Ground-state phase diagram of the hard-core lattice gas on the hcp lattice

The infinite hcp lattice consists of the integer points (x, y, z) with x − y ≡ 0 mod 3 for even z and x − y ≡ 1 mod 3 for odd z, with metric R² = x² + xy + y² + 2z². Each site has an occupation n = 0 or 1, and H = Σ V nᵢnⱼ − Σ μ nᵢ, counting each pair once, with couplings labelled by symmetry class. No two particles may form a pair of class 1 or 1′.

class | R² | example | pairs per site
1 | 3 | (0,0,0) to (1,1,0), Δz = 0 | 3
1′ | 3 | (0,0,0) to (1,0,1), Δz = ±1 | 3
2 | 6 | (0,0,0) to (0,2,1) | 3
3 | 8 | (0,0,0) to (0,0,2) | 1

Bound the ground-state energy per site, E₀, for all real V₂, V₃ and μ.

With spatial averages θ = ⟨n⟩ and P = ⟨nᵢnⱼ⟩, the energy per site is E = −μθ + 3V₂P₂ + V₃P₃. An inequality that holds in every state of a small cluster can be averaged over all the cluster's symmetry images. That makes it a linear constraint on these moments in any configuration, periodic or not. Below, a, b, c, … are the values on a cluster's sites, in order, and brackets give the classes of their pairs.

On the pair a (0,0,0), b (0,0,2) [in class 3], L₁ = ⟨b(1−a)⟩ = θ − P₃ ≥ 0.
On the triangle a (0,0,0), b (0,2,1), c (0,0,2) [ab, bc in class 2; ac in 3], the integer N = a−b+c has ⟨N⟩ = θ and ⟨N²⟩ = 3θ − 4P₂ + 2P₃, so N(N−1) ≥ 0 gives L₂ = θ − 2P₂ + P₃ ≥ 0.
On the triangular bipyramid a (1,0,−1), b (2,−1,0), c (0,0,0), d (1,1,0), e (1,0,1) [ab, ac, ad, bc, bd, be, cd, ce, de excluded; ae in 3], N = a+b+c+d+e has ⟨N⟩ = 5θ and ⟨N²⟩ = 5θ + 2P₃, so (N−1)(N−2) ≥ 0 gives L₃ = 1 − 5θ + P₃ ≥ 0.
On the regular octahedron a (0,0,0), b (1,1,0), c (−1,2,0), d (1,0,1), e (−1,1,1), f (0,2,1) [ab, ac, ad, ae, bc, bd, bf, ce, cf, de, df, ef excluded; af, be, cd in 2], N = a+b+c+d+e+f has ⟨N⟩ = 6θ and ⟨N²⟩ = 6θ + 6P₂, so (N−1)(N−2) ≥ 0 gives L₄ = 1 − 6θ + 3P₂ ≥ 0.
On a (1,0,−1), b (1,−2,0), c (2,−1,0), d (0,0,0), e (3,0,0), f (1,1,0), g (−1,2,0), k (2,−2,1), l (0,−1,1), m (3,−1,1), o (1,0,1), p (−1,1,1), r (2,1,1), s (0,2,1), t (1,−2,2), u (2,−1,2), v (0,0,2), w (3,0,2), β (1,1,2), γ (−1,2,2), ζ (1,0,3), add these lines, whose means follow the arrows:
  2(a + ζ) + b + e + g + k + l + m + p + r + s + t + w + γ − 4(c + d + f + o + u + v + β) → −12θ
  −(ab + ae + ag + bo + cl + cr + dk + ds + eo + fm + fp + go + kv + lu + mβ + ot + ow + oγ + pβ + ru + sv + tζ + wζ + γζ) → −24P₂
  6(cu + dv + fβ) + ao + oζ → 20P₃
  4(cv + cβ + du + dβ + fu + fv) − (ak + al + am + ap + ar + as + bu + bv + ct + cw + dt + dγ + eu + eβ + fw + fγ + gv + gβ + kζ + lζ + mζ + pζ + rζ + sζ) → 0, in a further class 5, with R² = 11
Over 1,732 allowed states the least sum is −4, so L₅ = 1 − 3θ − 6P₂ + 5P₃ ≥ 0.

These, with the obvious P₂ ≥ 0 and P₃ ≥ 0, enclose a polytope with 7 vertices. As E is linear, its least value at a vertex bounds E₀ from below.

vertex | k with Lₖ = 0 | θ | P₂ | P₃ | E
I | 1, 2 | 0 | 0 | 0 | 0
II | 1, 4 | 1/6 | 0 | 1/6 | (V₃ − μ)/6
III | 4 | 1/6 | 0 | 0 | −μ/6
IV | 1, 2, 3, 5 | 1/4 | 1/4 | 1/4 | (3V₂ + V₃ − μ)/4
V | 1, 3, 4 | 1/4 | 1/6 | 1/4 | (2V₂ + V₃ − μ)/4
VI | 3, 4, 5 | 1/5 | 1/15 | 0 | (V₂ − μ)/5
VII | 2, 5 | 1/6 | 1/12 | 0 | (3V₂ − 2μ)/12

Periodic structures realize these:
I: the empty lattice.
II: particles only where 2x + 3z ≡ 1 mod 6 (6-site cell, space group P-62m).
III: particles only where 2x − z ≡ 1 mod 6 (6-site cell, space group R32).
IV: particles only at (0,0,0), (0,2,1), with periods (0,0,2), (2,2,0), (−2,4,0) (8-site cell, D0₁₉ order).
V: particles only where y + 2z ≡ 0 mod 4 (8-site cell, space group Pmmn).
VI: particles only where 2x − z ≡ 0 mod 5 (10-site cell, space group C2/c).
VII: particles only where 5x + y − 3z ≡ 0, 5 mod 18 (12-site cell, space group P-1).

As all 7 are realized, the bound is always exact. A realized vertex is a ground state wherever no adjacent vertex (in brackets) is lower:
I: V₃ ≥ μ (II), μ ≤ 0 (III), 3V₂ + V₃ ≥ μ (IV), 3V₂ ≥ 2μ (VII).
II: μ ≥ V₃ (I), V₃ ≤ 0 (III), 6V₂ + V₃ ≥ μ (V).
III: μ ≥ 0 (I), V₃ ≥ 0 (II), 6V₂ ≥ μ (VI).
IV: μ ≥ 3V₂ + V₃ (I), V₂ ≤ 0 (V), μ ≥ 11V₂ + 5V₃ (VI), μ ≥ 6V₂ + 3V₃ (VII).
V: μ ≥ 6V₂ + V₃ (II), V₂ ≥ 0 (IV), μ ≥ 6V₂ + 5V₃ (VI).
VI: μ ≥ 6V₂ (III), 11V₂ + 5V₃ ≥ μ (IV), 6V₂ + 5V₃ ≥ μ (V), 3V₂ + 2μ ≥ 0 (VII).
VII: 2μ ≥ 3V₂ (I), 6V₂ + 3V₃ ≥ μ (IV), 3V₂ + 2μ ≤ 0 (VI).

The last table starts from the box in which each moment has its own range, and admits the Lₖ by cluster size. It counts the region's vertices and those that a structure realizes. The searches whose results were kept took 0.3 s, with candidate clusters and inequalities already listed.

inequalities | vertices | realized | relative volume
none | 8 | 1 | 463
up to 2 sites | 6 | 1 | 231
up to 3 sites | 5 | 1 | 116
up to 5 sites | 5 | 2 | 1.35
up to 6 sites | 7 | 6 | 1.02
up to 21 sites | 7 | 7 | 1.00